The third gap of the optical superlattice 2.5 cos 4x + 2.5 cos 10x

An atom on the infinite line has H = −d²/dx² + V with V = 2.5 cos 4x + 2.5 cos 10x, of period π, in recoil units. Bound the gap between bands 3 and 4.

Bounds are rounded outwards (lower ones down, upper ones up). Percentages, and bounds on the gap for this V, come from the printed numbers.

V is even, so by Floquet theory gap n lies between the levels aₙ and bₙ that grow out of cos nx and sin nx. Here they are a₃ and b₃, of antiperiod π. Subdividing the period proves V ≥ v = −4.59, against −5 from the amplitudes alone.

a₃ is the second level among cos x, cos 3x, cos 5x, …, where
V cos x = 1.25 cos 3x + 1.25 cos 5x + 1.25 cos 9x + 1.25 cos 11x
V cos 3x = 1.25 cos x + 2.5 cos 7x + 1.25 cos 13x
V cos 5x = 1.25 cos x + 1.25 cos 5x + 1.25 cos 9x + 1.25 cos 15x
V cos 7x = 2.5 cos 3x + 1.25 cos 11x + 1.25 cos 17x
Twice the mean of f(H − E)g, for f and g up to cos 7x, is the matrix

  [1 − E, 1.25, 1.25, 0]
  [1.25, 9 − E, 0, 2.5]
  [1.25, 0, 26.25 − E, 0]
  [0, 2.5, 0, 49 − E]

At E = 9.036 its pivots in Gaussian elimination (exact in sign) are −8.04, 0.158, 17.2 and −0.0319. As two are negative, min–max gives a₃ < 9.036. On the omitted waves H − E ≥ q² + v − E, where q ≥ 9 is the wave number. So the Schur complement is at least the matrix minus Σ uuᵀ/(q² + v − E), with u each wave's column of couplings. For the lower bound take E = 9.025:

omitted | u | denominator
cos 9x | (1.25, 0, 1.25, 0) | 81 − 4.59 − 9.025 = 67.385
cos 11x | (1.25, 0, 0, 1.25) | 121 − 4.59 − 9.025 = 107.385
cos 13x | (0, 1.25, 0, 0) | 169 − 4.59 − 9.025 = 155.385
cos 15x | (0, 0, 1.25, 0) | 225 − 4.59 − 9.025 = 211.385
cos 17x | (0, 0, 0, 1.25) | 289 − 4.59 − 9.025 = 275.385

The entries that change are
(1, 1): −8.025 − 1.5625/67.385 − 1.5625/107.385 ≈ −8.062738
(1, 3): 1.25 − 1.5625/67.385 ≈ 1.226812
(1, 4): 0 − 1.5625/107.385 ≈ −0.014550
(2, 2): −0.025 − 1.5625/155.385 ≈ −0.035056
(3, 3): 17.225 − 1.5625/67.385 − 1.5625/211.385 ≈ 17.194421
(4, 4): 39.975 − 1.5625/107.385 − 1.5625/275.385 ≈ 39.954776

The pivots become −8.06, 0.159, 17.2 and 0.130. As only one is negative, a₃ ≥ 9.025.

b₃ is the second level among sin x, sin 3x, sin 5x, …, where
V sin x = −1.25 sin 3x + 1.25 sin 5x − 1.25 sin 9x + 1.25 sin 11x
V sin 3x = −1.25 sin x + 1.25 sin 13x
V sin 5x = 1.25 sin x − 1.25 sin 5x + 1.25 sin 9x + 1.25 sin 15x
V sin 7x = 1.25 sin 11x + 1.25 sin 17x
Up to sin 7x the matrix is

  [1 − E, −1.25, 1.25, 0]
  [−1.25, 9 − E, 0, 0]
  [1.25, 0, 23.75 − E, 0]
  [0, 0, 0, 49 − E]

At E = 9.189 its pivots are −8.19, 0.00180, −5.42 and 39.8. As two are negative, b₃ < 9.189. For the lower bound take E = 9.177:

omitted | u | denominator
sin 9x | (−1.25, 0, 1.25, 0) | 81 − 4.59 − 9.177 = 67.233
sin 11x | (1.25, 0, 0, 1.25) | 121 − 4.59 − 9.177 = 107.233
sin 13x | (0, 1.25, 0, 0) | 169 − 4.59 − 9.177 = 155.233
sin 15x | (0, 0, 1.25, 0) | 225 − 4.59 − 9.177 = 211.233
sin 17x | (0, 0, 0, 1.25) | 289 − 4.59 − 9.177 = 275.233

The entries that change are
(1, 1): −8.177 − 1.5625/67.233 − 1.5625/107.233 ≈ −8.214811
(1, 3): 1.25 + 1.5625/67.233 ≈ 1.273240
(1, 4): 0 − 1.5625/107.233 ≈ −0.014571
(2, 2): −0.177 − 1.5625/155.233 ≈ −0.187066
(3, 3): 14.573 − 1.5625/67.233 − 1.5625/211.233 ≈ 14.542363
(4, 4): 39.823 − 1.5625/107.233 − 1.5625/275.233 ≈ 39.802752

The pivots become −8.21, 0.00314, 2.78 and 39.8. As only one is negative, b₃ ≥ 9.177.

So 0.141 ≤ b₃ − a₃ ≤ 0.164. With other numbers of waves in each sector:

waves | a₃ | b₃ | uncertainty/gap | time
2 | [9.00, 9.20] | [9.176, 9.191] | 141% | 2 ms
3 | [9.00, 9.19] | [9.177, 9.189] | 133% | 2 ms
4 | [9.025, 9.036] | [9.177, 9.189] | 15% | 2 ms
5 | [9.0255, 9.0355] | [9.177, 9.188] | 14% | 2 ms
6 | [9.0255, 9.0354] | [9.1776, 9.1875] | 13% | 2 ms
7 | [9.025848, 9.025878] | [9.1779663, 9.1779686] | 0.021% | 2 ms
8 | [9.025848, 9.025877] | [9.17796642, 9.17796700] | 0.019% | 2 ms
9 | [9.02584935, 9.02584956] | [9.17796643, 9.17796666] | 0.00029% | 2 ms

The gap therefore lies in [0.15211687, 0.15211731]. Against b₃ ≈ 9.177966, the upper bound from four waves, 9.188352, is 0.010386 too high and the lower one, 9.177579, is 0.000387 too low. Using the smallest denominator throughout would leave it 0.013458 too low. Aronszajn's projection of V − v on the same waves leaves it 0.000354 too low.

No sum of the steps 4 and 10 takes wave number −3 to 3, so this gap opens only through scattering that includes a backward step.

Changing one amplitude:

amplitude of cos 10x | a₃ − b₃
−2.5 | [0.152, 0.153]
0 | 0, as the period shortens
1.25 | [−0.0762, −0.0761]
2.5 | [−0.153, −0.152]
5 | [−0.303, −0.302]
7.5 | [−0.449, −0.448]